Laser alignment of acetophenone at 5 GW/cm²

Treat acetophenone (SMILES CC(=O)c1ccccc1), with the dihedral O–C–C–C near 0°, as a rigid rotor with polarizabilities 19.31, 15.44 and 8.61 Å³ along its principal axes of inertia a, b and c (B3LYP/def2-SVPD), in a linearly polarized, nonresonant laser. With no angular momentum about the polarization, a state is a function of the polarization's direction n = (x, y, z) in that frame. In GHz, with L = −i n×∇ on the unit sphere, rounded rotational constants, a coupling of 0.3163 per Å³·GW/cm² and an isotropic shift dropped,

H = 3.68 L_x² + 1.21 L_y² + 0.914 L_z² − 16.9x² − 10.8y².

Ignoring nuclear spin, bound the ground level E, the distance δ to the lowest level that is odd under n → −n, and the alignment ⟨x²⟩. All claims are about this model, not about experiment.

Bounds, including derived ones, are rounded outwards (lower ones down, upper ones up). Percentages come from the printed numbers.

Write X = x², Y = y² and Z = z², so that X + Y + Z = 1. Since ‖(iL_x − w·yz)ψ‖² ≥ 0, L_x² ≥ w(Z − Y) − w²YZ for any real w, and cyclically for the other axes. The choices w = (−0.7, 2.92, −2.2) give

3.68 L_x² ≥ −2.576(Z − Y) − 1.8032YZ,
1.21 L_y² ≥ 3.5332(X − Z) − 10.316944ZX,
0.914 L_z² ≥ −2.0108(Y − X) − 4.42376XY,

so H ≥ U ≈ −11.356X − 10.2348Y − 6.1092Z − 1.8032YZ − 10.3169ZX − 4.4238XY. A quadratic on a triangle is lowest at a corner, or at a stationary point of an edge or of the inside. The corners give −11.3560, −10.2348 and −6.1092, and the stationary points −11.9789 at (0.754, 0, 0.246), −11.9724 at (0.627, 0.373, 0) and −11.9893 at (0.692, 0.168, 0.14). Hence E ≥ −11.990, where the potential alone gives −16.9.

The table shows what each square is worth, with the other w's optimized again. If the w's add to zero, U is the local energy of the exponential of a quadratic form, as in Barta's method. Slack is the distance to the best upper bound below, −11.352570080, relative to the zero-point energy 5.55.

choice | bound | slack
all three free | −11.990 | 11%
sum zero: (−0.71, 2.9, −2.19) | −11.990 | 11%
without 3.68 L_x² | −12.267 | 16%
without 1.21 L_y² | −13.76 | 43%
without 0.914 L_z² | −12.97 | 29%

Here the third free parameter gains almost nothing over Barta's form.

From above, |x|² has ⟨x²⟩ = 5/7 and energy 2.124·4/3 − 16.9·5/7 − 10.8/7, so E ≤ −10.782, too high by 10% of the zero-point energy. To converge, keep the spherical harmonics of one parity up to degree J (Ritz's upper bound), and among the rest replace the potential by −16.9. That lowers H and leaves only degree J + 2 coupled, while higher degrees lie above 0.914(J + 4)(J + 5) − 16.9.

J (even, odd) | E | odd level | δ | time
0, 1 | [−13.6, −9.2] | [−11.6, −10.1] | [−2.4, 3.5] | 9 ms
2, 3 | [−11.40, −11.24] | [−10.978, −10.955] | [0.26, 0.45] | 10 ms
4, 5 | [−11.3528, −11.3514] | [−10.97317, −10.97305] | [0.3782, 0.3798] | 10 ms
6, 7 | [−11.3525704, −11.3525667] | [−10.97315318, −10.97315298] | [0.379413, 0.379418] | 20 ms
8, 9 | [−11.352570086, −11.352570080] | [−10.973153164, −10.973153162] | [0.379416, 0.379417] | 30 ms

This passes the three squares at J = 2. Without the laser δ would be 2.124, so it is now 0.18 of that. E is concave in the coefficient 16.9 of −x², with slope −⟨x²⟩. It is at least −11.22381 at 16.7 and −11.48218 at 17.1, and at most −11.35257 midway. So (−11.22381 + 11.35257)/0.2 ≤ ⟨x²⟩ ≤ (−11.35257 + 11.48218)/0.2, and the a axis of acetophenone has 0.6438 ≤ ⟨x²⟩ ≤ 0.6481. The last Ritz state has means (0.646, 0.198, 0.156) for (X, Y, Z), uncertified.

Gaps and ratios use the printed bounds unless stated. Intermediate decimals and uncertified values are each rounded from full precision.